Using the spin of an open shell in a 2-RDM bound: 7 electrons in 7 orbitals of H₃C···H···CH₂CH=CH₂ with H1 1.78 Å from C2 and 1.13 Å from C6

The reacting complex H₃C···H···CH₂CH=CH₂, with H1 1.78 Å from C2 and 1.13 Å from C6, in a straight line. Bond lengths in Å: C2–H4 1.08; C6–C7 1.49. We keep 7 electrons in 7 localized ROHF/cc-pVDZ orbitals of the doublet, and freeze the other 26. Filled in the mean field: 1 = σ(C6–C7), 2 = σ(C2–H4), 3 = σ(H1–C6). Half filled: 4 = sp(C2). Empty: 5 = σ*(C2–H4), 6 = σ*(C6–C7), 7 = σ*(H1–C6).

H = Σ h_pq E_pq + ½ Σ (pq|rs)(E_pq E_rs − δ_qr E_ps), where E_pq = a_p†a_q + b_p†b_q, and a and b annihilate up and down electrons. Our bounds are for this finite model, defined by these rounded integrals, with h_pq = h_qp, (pq|rs) = (qp|rs) = (rs|pq) and all others zero. Repulsion integrals under 10 were replaced by their mean field. All energies are in millihartree.
h11 = −2725, h22 = −2559, h33 = −2826, h44 = −2267, h55 = −1657, h66 = −1742, h77 = −1966, h12 = 1, h13 = −140, h14 = 20, h16 = −165, h17 = 51, h23 = −24, h24 = −107, h25 = −139, h27 = 26, h34 = 24, h36 = −57, h37 = 4, h45 = −34, h46 = 3, h47 = −60, h56 = −6, h57 = 11, h67 = 19
(11|11) = 712, (11|22) = 153, (11|33) = 396, (11|44) = 200, (11|55) = 150, (11|66) = 643, (11|77) = 401, (22|22) = 696, (22|33) = 223, (22|44) = 450, (22|55) = 631, (22|66) = 152, (22|77) = 242, (33|33) = 658, (33|44) = 318, (33|55) = 219, (33|66) = 406, (33|77) = 617, (44|44) = 554, (44|55) = 449, (44|66) = 201, (44|77) = 341, (55|55) = 627, (55|66) = 150, (55|77) = 239, (66|66) = 636, (66|77) = 414, (77|77) = 627
(13|13) = 16, (16|16) = 151, (17|17) = 16, (24|24) = 36, (25|25) = 148, (34|34) = 37, (36|36) = 18, (37|37) = 146, (45|45) = 29, (47|47) = 41, (67|67) = 20
(11|13) = 15, (11|14) = 12, (11|16) = −11, (11|24) = 12, (11|34) = −58, (11|36) = 28, (11|37) = −79, (11|47) = 59, (22|14) = −10, (22|27) = −14, (22|34) = 50, (22|37) = 26, (22|45) = 26, (22|47) = −69, (33|13) = 23, (33|16) = 84, (33|17) = −25, (33|24) = 25, (33|25) = 25, (33|34) = −68, (33|37) = 34, (33|47) = 57, (33|67) = −12, (44|14) = −13, (44|16) = 22, (44|24) = 33, (44|25) = 98, (44|27) = −12, (44|34) = 60, (44|37) = 39, (44|47) = −73, (55|14) = −10, (55|24) = −14, (55|27) = −11, (55|34) = 50, (55|37) = 25, (55|45) = 15, (55|47) = −71, (66|13) = 10, (66|14) = 11, (66|24) = 12, (66|34) = −61, (66|36) = 21, (66|37) = −86, (66|47) = 62, (77|13) = 15, (77|16) = 92, (77|17) = −19, (77|24) = 26, (77|25) = 34, (77|34) = −50, (77|37) = 40, (77|47) = 51
(13|17) = −14, (13|36) = 14, (13|67) = −14, (16|34) = −20, (16|37) = −34, (16|47) = 20, (17|36) = −13, (17|67) = 16, (24|25) = 22, (24|45) = 18, (25|34) = 15, (25|45) = −20, (25|47) = −25, (34|37) = 32, (34|47) = −29, (36|67) = −16, (37|47) = −23

How cheaply can we narrow the window on the energy E of the lowest doublet, and how much comes from its spin alone? The variational 2-RDM (two-electron reduced density matrix) lower bound, or bootstrap, is a semidefinite program. Its unknowns are the one- and two-body moments (expectation values), and it minimizes ⟨H⟩ under conditions that the true state meets. The moments that it finds, the minimizer, need not be those of any state. They can be taken real, and averaged over spin rotations. For an open shell, averaging over rotations makes the program smaller but the bound weaker. We start with the sum rules ⟨N⟩ = 7, ⟨E_pq N⟩ = 7⟨E_pq⟩ and ⟨S²⟩ = ¾, and with ⟨O†O⟩ ≥ 0 for every O that removes two electrons (the P condition), adds two (Q) or moves one (G). Our plan from the start is to take the state with Sz = S in place of the average over rotations. In the first step we compare that with some cheap conditions, and then we set a target for the gap. At each later step we try further conditions, going on to larger ones, up to a limit, if none gains much. We shortlist them by their results, and from that list keep the cheapest that meets the target, or else the cheapest that gains at least nine tenths as much as the best.

For orbital 1, say, α1 = a1†a1, β1 = b1†b1, α1′ = 1 − α1, n1 = E11, m1 = 2 − n1, S1 is its spin, and s1 and d1 project on single and double occupation. A configuration lists the number of electrons in each orbital. The upper bound comes from a trial state, here the lowest doublet eigenvector, at −11546.137. Its main configurations, with their weights rounded down, are 2221000 97.3%, 2021200 0.72%, 2201002 0.65%, 0221020 0.58%, 2211001 0.19%, 2121100 0.09%. Numbers are computed in floating point unless they are called proved. Proved bounds are rounded outwards. Unproved energies and gains can be off by 1 in their last digit, as we round them so that they add up. Working uses the printed numbers, an expectation value given without working uses the unrounded moments, and a 0 may be a small number rounded.

Step 1. P, Q and G give −11550.858, which leaves a gap of 4.721. We show a few of the moments, rounded, in units of 10⁻⁴. We mostly pick ones that differ a lot from the trial state's, or that a test below depends on.
moment | meaning | trial state | minimizer
d6 | σ*(C6–C7) doubly occupied | 61 | 68
S1·S4 | spin correlation of σ(C6–C7) and sp(C2) | 0 | 26
S4·S6 | spin correlation of sp(C2) and σ*(C6–C7) | 0 | 31
S4·S7 | spin correlation of sp(C2) and σ*(H1–C6) | −11 | −47
S6·S7 | spin correlation of σ*(C6–C7) and σ*(H1–C6) | −5 | −1
E52 | an electron from σ(C2–H4) to σ*(C2–H4) | −6 | −8
E73² | a pair from σ(H1–C6) to σ*(H1–C6) | −1616 | −1713
Against the trial state, the minimizer changes the terms of H that move no electrons by +6.10. Among the others, it saves most on moving a pair from σ(H1–C6) to σ*(H1–C6) (−1.41), then an electron from σ(C2–H4) to σ*(C2–H4) (−1.33), then an electron from σ(H1–C6) to σ*(H1–C6) (−1.21).

In this step we search separately for inequalities that involve the total spin, and reserve up to two numbered tests for them, even if other kinds of test promise more. To find the other numbered tests, we scan thousands of simple inequalities and equations at the minimizer, and pick a few that it breaks, favouring short ones with a large estimated gain. For contrast, we sometimes add one that it meets.

(1) Let T = S3 + S4 + S7, the spin of σ(H1–C6), sp(C2) and σ*(H1–C6), and R = S − T. They must couple to spin ½, so T·S = ½(S² + T² − R²) is 0 if T² = 0, and otherwise has these ranges: T² = ¾, −¼ to ¾; T² = 2, −½ to 1; T² = 15/4, −¾ to 5/4. So T² − T·S ≥ 0.
⟨T·R⟩ = ⟨S1·S3 + S2·S3 + S3·S5 + S3·S6 + S1·S4 + S2·S4 + S4·S5 + S4·S6 + S1·S7 + S2·S7 + S5·S7 + S6·S7⟩ = −6 + 1 + 0 + 5 + 26 + 11 + 8 + 31 + 0 + 1 + 0 + (−1) = 76
With T·S = T² + T·R, ⟨T² − T·S⟩ = ⟨−T·R⟩ = −76, which is impossible. The trial state gives 16.1.

(2) While σ*(C6–C7) holds one electron, the other orbitals have spin 0 or 1, to make ½ in all. Then S6·S = ½(S² + S6² − (S − S6)²) is ¾ or −¼. So S6·S ≤ ¾ s6.
⟨S6·S⟩ = ⟨¾ s6 + S1·S6 + S2·S6 + S3·S6 + S4·S6 + S5·S6 + S6·S7⟩ = ¾(13) + (−10) + 1 + 5 + 31 + 0 + (−1) ≈ 36
⟨¾ s6 − S6·S⟩ = ¾(13) − 36 = −26.25, which is impossible. The trial state gives 8.7. Mixing in 26.25/34.95 ≈ 75% of the trial state would repair it, so alone it can close at most that much of the gap.

(3) W = S1·S6 − S4·S6 vanishes unless σ*(C6–C7) has an unpaired electron. If only orbital 1 has one too, W ≥ −¾, and if only 4 has, W ≥ −¼. If both have, W is 0 in the quartet and ±½√3 in the doublets. So, rounding down, W ≥ −⅞ s6.
⟨⅞ s6 + S1·S6 − S4·S6⟩ = ⅞(13) + (−10) − 31 ≈ −29.6, which is impossible. The trial state gives 4.4.

Erdahl's T1 condition is ⟨O†O + OO†⟩ ≥ 0 for any sum O of products of three annihilators. The three-body terms cancel. T2 is like T1, but for products of a creator followed by two annihilators. T2′ extends T2 by letting each of its two squares add its own single annihilators, on any of the same orbitals, to O. Braces limit O to some orbitals. Doublet or quartet limits O to that spin. We can ask that a few orbitals have a positive reduced density matrix, with only the electron numbers and spins that the other orbitals can complete. Its higher moments are new unknowns, shared with any other condition on those orbitals.
A condition's cost is its number of Lagrange multipliers: one for an equation or inequality, and r(r + 1)/2 for each spin block with r rows, which makes 3724 for P, Q and G. Its least eigenvalue is that of its matrix at the current minimizer, in the moments' units, with a row for each distinct product of operators. Its gain is the rise in the bound when we add it and solve again. A density matrix has a row for each allowed state. Higher moments are chosen to make the least eigenvalue as large as possible, even where kept conditions share them.
Instead of averaging over rotations, we can take the member |ψ⟩ of the multiplet with Sz = S. Its up and down moments are then separate unknowns, the sum rules say that N↑ − 4, N↓ − 3 and S₊ = Σ a_p†b_p annihilate it, and each block has one change in Sz instead of one spin.
To search for good orbitals for a type of condition, we estimate the gains of many choices, solve with up to three of the most promising, and list the best. Other candidates may just take the orbitals of a numbered test. In all we solve with 15 conditions, and list 9.
condition | cost | least eigenvalue | gain
(3) alone | 1 | – | 0.104
(2) alone | 1 | – | 0.066
(2) for every choice of orbitals | 7 | – | 0.182
(1) for every choice of orbitals | 35 | – | 0.372
density matrix of {1,4,6} | 105 | −3.8 | 0.294
T2′ on {2,4,5} | 606 | −66 | 1.487
T1 on {1,2,4,5,6} | 875 | −52 | 1.606
quartet T2 on {1,3,4,6,7} | 1275 | −37 | 1.715
P, Q and G for Sz = S | 10675 | – | 2.994
Taking Sz = S gains most in this table, but we put a low cap on the others' cost. Adding all of T1 instead would gain 3.770 at a cost of 6958. As planned, we take Sz = S from now on, and the gap falls to 1.727. We set a target of 0.2.

Step 2. The unit is now 10⁻⁵.
moment | meaning | trial state | minimizer
d6 | σ*(C6–C7) doubly occupied | 606 | 656
m2m3 | holes in σ(C2–H4) times holes in σ(H1–C6) | 46 | 574
α2 − β2 | spin density of σ(C2–H4) | 99 | 124
α4 − β4 | spin density of sp(C2) | 99328 | 99278
E73² | a pair from σ(H1–C6) to σ*(H1–C6) | −16163 | −16699

The negative eigenvalues of the whole T1 matrix, over spin orbitals, add up to −4548 in those units, with most weight on products of the orbitals 136 (7%), 367 (5%), 457 (5%) and 257 (5%). Those of T2 add up to −21831, led by 7†16 (2%), 3†47 (2%), 7†37 (2%) and 6†16 (2%).

(4) In a doublet, the spins of sp(C2) and σ*(H1–C6) are correlated equally along every axis, since 3 S4z S7z − S4·S7 has spin 2, which can't couple ½ to ½.
⟨3 S4z S7z − S4·S7⟩ = ⟨½ α4α7 − ½ β4α7 − ½ α4β7 + a4†b7†b4a7 + ½ β4β7⟩ = ½(723) − ½(322) − ½(690) + 83 + ½(78) = −22.5, which is impossible.

(5) X = m1 − n6, or 2 less the electrons in σ(C6–C7) and σ*(C6–C7), takes integer values, so X² ≥ X.
⟨X⟩ = ⟨m1 − n6⟩ = 1408 − 1406 = 2
⟨X²⟩ = ⟨α1′ + β1′ + α6 + β6 + 2 α1′β1′ − 2 α1′α6 − 2 β1′α6 − 2 α1′β6 − 2 β1′β6 + 2 α6β6⟩ = 697 + 711 + 707 + 698 + 2(648) − 2(694) − 2(657) − 2(653) − 2(696) + 2(656) = 21
⟨½X(X − 1)⟩ = ½(21) − ½(2) = 9.5, so it holds. The trial state gives 23.2.

(6) This tests the amplitude for moving two electrons from σ(H1–C6) and σ*(C6–C7) to σ(C6–C7) and σ*(H1–C6) with the T2 operators u = a6†b1b6 and v = a7†b3b6, writing (u,v) for ⟨u†v + vu†⟩.
(u,u) = ⟨β1α6′β6 + β1′α6β6′⟩ = ⟨β6 + β1′α6 − β1′β6 − α6β6⟩ = 698 + 657 − 696 − 656 = 3
(v,v) = ⟨β3β6α7′ + β3′β6′α7⟩ = ⟨β6 − β3′β6 + β3′α7 − β6α7⟩ = 698 − 120 + 961 − 142 = 1397
(u,v) = ⟨−a7†b1†b3a6⟩ = −217
For O = 7u + v, (O,O) = 49(3) + 1397 + 14(−217) = −1494, which is impossible. The trial state gives 171.

Three sets in braces give the orbitals for each of O's three factors. Spin-resolved P, Q and G count only the part of O|ψ⟩ whose spin equals its Sz = M ≥ 0. With O′ = [S₊, O] and O″ = [S₊, O′], its squared norm is ⟨O†O⟩ − ⟨O′†O′⟩/(2M + 2) + ⟨O″†O″⟩/(2(2M + 2)(2M + 3)). The quadrupole sum rules say that all two-body operators of spin 2 have zero expectation in a doublet.
We solve with 11 conditions, and list 8.
condition | cost | least eigenvalue | gain
(6) alone | 1 | – | 0.030
(5) for every choice of orbitals | 21 | – | 0.000
quadrupole sum rules | 231 | – | 0.053
T1 on {1,3,6,7} | 620 | −89 | 0.716
spin-resolved Q | 1456 | −48 | 0.030
spin-resolved P | 1456 | −29 | 0.014
T2 on {1,3,6,7}†{6}{1,3,6,7} | 1796 | −115 | 0.535
spin-resolved G | 6076 | −115 | 0.324
We keep T1 on {1,3,6,7}, and the gap falls to 1.011.

Step 3.
moment | meaning | trial state | minimizer
m3n5 | holes in σ(H1–C6) times electrons in σ*(C2–H4) | 46 | 576
m3n7 | holes in σ(H1–C6) times electrons in σ*(H1–C6) | 3114 | 3201
α4 − β4 | spin density of sp(C2) | 99328 | 99275
α7 − β7 | spin density of σ*(H1–C6) | 241 | 216
E52E74 | electrons from σ(C2–H4) to σ*(C2–H4) and from sp(C2) to σ*(H1–C6) | 2429 | 3665

The negative eigenvalues of T1 add up to −4154, led by 367 (5%), 235 (5%), 457 (4%) and 136 (4%).

(7) X = β4 + β7 − β3′ takes integer values, so X(X − 1) ≥ 0.
⟨½X(X − 1)⟩ = ⟨β3′ − β3′β4 − β3′β7 + β4β7⟩ = 1050 − 352 − 776 + 48 = −30, which is impossible. The trial state gives 15.6.

(8) In a doublet, the spins of σ(C2–H4) and σ*(C2–H4) are correlated equally along every axis, since 3 S2z S5z − S2·S5 has spin 2, which can't couple ½ to ½.
⟨3 S2z S5z − S2·S5⟩ = ⟨−½ α2′α5 + ½ β2′α5 + ½ α2′β5 + a2†b5†b2a5 − ½ β2′β5⟩ = −½(840) + ½(894) + ½(739) + 18 − ½(841) = −6, which is impossible.

We solve with 10 conditions, and list 8.
condition | cost | least eigenvalue | gain
quadrupole sum rules | 231 | – | 0.079
density matrix of {3,4,7} | 232 | – | 0.183
T1 on {3,4,6,7} | 620 | −56 | 0.124
density matrices of {1,4,6}, {2,4,5}, {2,5,7} and {3,4,7} | 928 | – | 0.290
spin-resolved Q | 1456 | −40 | 0.025
spin-resolved P | 1456 | −30 | 0.008
T1 on {2,3,4}{2,5,7}{3,4,5,7} | 2272 | −119 | 0.365
spin-resolved G | 6076 | −132 | 0.261
The last addition has raised the gain of the quadrupole sum rules from 0.053 to 0.079. We keep T1 on {2,3,4}{2,5,7}{3,4,5,7}, and the gap falls to 0.646.

Step 4. The unit is now 10⁻⁴.
moment | meaning | trial state | minimizer
d6 | σ*(C6–C7) doubly occupied | 61 | 62
m3n5 | holes in σ(H1–C6) times electrons in σ*(C2–H4) | 5 | 31
α1 − β1 | spin density of σ(C6–C7) | 0 | 2
α4 − β4 | spin density of sp(C2) | 9933 | 9929
E71E63 | electrons from σ(C6–C7) to σ*(H1–C6) and from σ(H1–C6) to σ*(C6–C7) | 64 | 128
Against the trial state, the minimizer changes the terms of H that move no electrons by +1.05. Among the others, it saves most on moving two electrons from σ(C6–C7) and σ(H1–C6) to σ*(C6–C7) and σ*(H1–C6) (−0.25), then two electrons from σ(C2–H4) and sp(C2) to σ*(C2–H4) and σ*(H1–C6) (−0.23), then a pair from σ(H1–C6) to σ*(H1–C6) (−0.21).

The negative eigenvalues of T1 add up to −248, led by 136 (7%), 367 (7%), 146 (6%) and 167 (5%). Those of T2 add up to −1118, led by 6†16 (3%), 7†16 (3%), 1†37 (2%) and 3†16 (2%).

(9) In a doublet, the spins of σ(H1–C6) and sp(C2) are correlated equally along every axis, since 3 S3z S4z − S3·S4 has spin 2, which can't couple ½ to ½.
⟨3 S3z S4z − S3·S4⟩ = ⟨−½ α3′α4 + ½ β3′α4 + ½ α3′β4 + a3†b4†b3a4 − ½ β3′β4⟩ = −½(77.8) + ½(84.9) + ½(9.2) + 5.7 − ½(29.8) = −1.05, which is impossible.

(10) This tests the amplitude for moving two electrons from σ(C6–C7) and sp(C2) to σ(H1–C6) and σ*(C6–C7) with the T2 operators u = b6†b3a6, v = a7†a1a6, w = b6†a1b4 and x = b6†b1a7.
(u,u) = ⟨β3α6β6′ + β3′α6′β6⟩ = ⟨α6 − β3′α6 + β3′β6 − α6β6⟩ = 70 − 15 + 11 − 62 = 4
(v,v) = ⟨α1α6α7′ + α1′α6′α7⟩ = ⟨α6 − α1′α6 + α1′α7 − α6α7⟩ = 70 − 66 + 9 − 10 = 3
(w,w) = ⟨α1β4β6′ + α1′β4′β6⟩ = ⟨β4 − α1′β4 + α1′β6 − β4β6⟩ = 39 − 14 + 61 − 14 = 72
(x,x) = ⟨β1β6′α7 + β1′β6α7′⟩ = ⟨α7 + β1′β6 − β1′α7 − β6α7⟩ = 101 + 67 − 13 − 13 = 142
(u,v) = ⟨a7†b3†b6a1⟩ = 1
(u,w) = ⟨−a6†b3†b4a1⟩ = 17
(u,x) = ⟨a7†b1†b3a6⟩ = 17
(v,w) = ⟨a6†b6†b4a7⟩ = −1
(v,x) = 0
(w,x) = ⟨−a7†b1†b4a1⟩ = 4
For O = 9u − 3v − 2w − x, (O,O) = 81(4) + 9(3) + 4(72) + 142 − 54(1) − 36(17) − 18(17) + 12(−1) + 6(0) + 4(4) = −187, which is impossible. The trial state gives 194. So alone it can close at most 187/381 ≈ 49% of the gap.

We solve with 16 conditions, and list 12.
condition | cost | least eigenvalue | gain
(10) alone | 1 | – | 0.005
quadrupole sum rules | 231 | – | 0.048
T1 on {1,3,6}{1,3,6}{1,4,6} | 482 | −4.9 | 0.047
T1 on {1,3,4,7} | 620 | −2.6 | 0.098
density matrices of {1,3,6}, {1,4,6}, {1,6,7} and {3,4,7} | 928 | – | 0.124
density matrices of {1,4,6}, {2,4,5}, {2,5,7} and {3,4,7} | 928 | – | 0.059
spin-resolved P | 1456 | −2.7 | 0.004
spin-resolved Q | 1456 | −2.2 | 0.009
T2 on {6,7}†{1,3}{4,6,7} | 1488 | −4.1 | 0.039
T1 on {1,3,4,6,7} | 2660 | −7.7 | 0.307
T2 on {1,3,6,7}†{4,6}{1,3,4,6} | 5112 | −4.7 | 0.059
spin-resolved G | 6076 | −7.1 | 0.078
We keep T1 on {1,3,4,6,7}, and the gap falls to 0.339.

Step 5.
moment | meaning | trial state | minimizer
m2m3 | holes in σ(C2–H4) times holes in σ(H1–C6) | 5 | 27
m3n5 | holes in σ(H1–C6) times electrons in σ*(C2–H4) | 5 | 28
α4 − β4 | spin density of sp(C2) | 9933 | 9932
α7 − β7 | spin density of σ*(H1–C6) | 24 | 22
E73² | a pair from σ(H1–C6) to σ*(H1–C6) | −1616 | −1630

The negative eigenvalues of T1 add up to −134, led by 126 (8%), 167 (7%), 136 (6%) and 245 (6%). Those of T2 add up to −570, led by 5†16 (3%), 3†16 (2%), 6†16 (2%) and 2†16 (2%).

We solve with 22 conditions, and list 12. From a long list like this one we also drop some at random, but never the best of all.
condition | cost | least eigenvalue | gain
quadrupole sum rules | 231 | – | 0.025
density matrix of {2,5,6} | 232 | – | 0.001
density matrices of {1,3,6}, {1,4,6}, {1,6,7} and {3,4,7} | 928 | – | 0.009
spin-resolved P | 1456 | −1.5 | 0.002
spin-resolved Q | 1456 | −1.4 | 0.005
spin-resolved G | 6076 | −4.0 | 0.050
T2′ on {2,3,4,5}†{1,2}{2,5,6} | 6272 | −2.7 | 0.002
T1 on {1,2,3,4,5,6} | 8610 | −5.0 | 0.011
all of T1 | 23016 | −6.1 | 0.089
T2 on {1,2,3,4,5,6}†{1,2,4}{1,2,4,5,6} | 35550 | −5.6 | 0.009
T2′ on {1,3,4,6,7} | 36960 | −5.8 | 0.166
T2 on {1,2,3,4,5,6}†{1,2,3,4,6}{1,2,4,5,6} | 94920 | −6.3 | 0.020
The last addition has cut the gain of the density matrices of {1,3,6}, {1,4,6}, {1,6,7} and {3,4,7} from 0.124 to 0.009. We keep T2′ on {1,3,4,6,7}, and the gap falls to 0.173.

That meets the target. All three spin-resolved conditions and the quadrupole sum rules, in place of our additions, would leave 1.327. Leaving out each addition in turn would lose 0.000, 0.158, 0.001 and 0.166. So T1 on {1,3,4,6,7}, the costliest that the target can spare, could now be dropped, which would save 2660 and leave a gap of 0.174. For comparison, P, Q and G for Sz = S would leave 0.250 with all of T1 at a cost of 23016, or 0.012 with all of T2′ at a cost of 276276.

For the conditions that we kept, the Lagrange multipliers write H as a constant plus terms with nonnegative expectation values (a sum-of-squares certificate, too long to print). Rounding them and the trial state, checking in exact arithmetic and rounding the result outwards proves −11546.310 ≤ E ≤ −11546.136.
Evaluating the certificate in the trial state shows where the remaining gap is, rounded so as to add up: 0.002 in P, 0.002 in Q, 0.060 in G, 0.046 in T1 on {2,3,4}{2,5,7}{3,4,5,7}, 0.001 in T1 on {1,3,4,6,7} and 0.062 in T2′ on {1,3,4,6,7}. The other condition has under 0.001.